Temple's inequality for a cosh-type well on the line

A particle on the line has H = −d²/dx² + V with V = 4 cosh⁴x (ħ²/2m = 1). E₀ is its lowest energy. Enclose E₀ from the mean and variance of H in simple states, with a proved bound on the next level.

Bounds are rounded outwards (lower ones down, upper ones up), and energy variances are rounded up. Gaps and percentages come from the rounded numbers as printed.

The ground state has no node, so work among even states. Put y = sech²x ∈ (0, 1], so that y′ = −2y tanh x, tanh²x = 1 − y and V = 4/y².

Let E₁ be the next level in this sector. The Pöschl–Teller potential V₀ = −42y has levels eₙ = −(6 − 2n)² for n < 3, and a continuum from 0. Since
  y²(V − V₀ − 217/6) = 4 − 217y²/6 + 42y³ = 42y(y − 7/12)² + (77/6)(y − 49/88)² + 89/4224 ≥ 0
min–max gives E₁ ≥ −16 + 217/6 = 121/6.

If E₁ ≥ ρ, then (H − E₀)(H − ρ) ≥ 0, so a state of mean energy η < ρ and variance σ² gives Temple's bounds η − σ²/(ρ − η) ≤ E₀ ≤ η. Take ρ = 121/6.

For ψ = φ = sech⁶x, (H + 36)ψ = (4/y² + 42y)φ. Averaging over the normalized φ², ⟨yⁿ⁺¹⟩/⟨yⁿ⟩ = 2(n + 6)/(2n + 13), so ⟨1/y⁴⟩ = 231/128, ⟨1/y²⟩ = 99/80, ⟨1/y⟩ = 11/10, ⟨y⟩ = 12/13 and ⟨y²⟩ = 56/65. Then
  (ψ, (H + 36)ψ) = ⟨4/y² + 42y⟩ = 99/20 + 504/13 = 11367/260
  ‖(H + 36)ψ‖² = ⟨16/y⁴ + 336/y + 1764y²⟩ = 231/8 + 1848/5 + 98784/65 = 997479/520
so η = −36 + 11367/260 = 2007/260 and σ² = 997479/520 − (11367/260)² < 6.86. Thus E₀ ≥ 2007/260 − 6.86/(121/6 − 2007/260) > 7.16.

So 7.16 ≤ E₀ ≤ 7.72, a gap of 16% of the zero-point energy (3.40). Numerically (uncertified) E₀ ≈ 7.397. On the same scale the lower bound misses it by 7.0%, and the upper by 9.5%. By Eckart's inequality this state has a squared overlap of at least (ρ − η)/(ρ − E₀) ≥ (9709/780)/(121/6 − 7.16) ≥ 0.957 with the true one.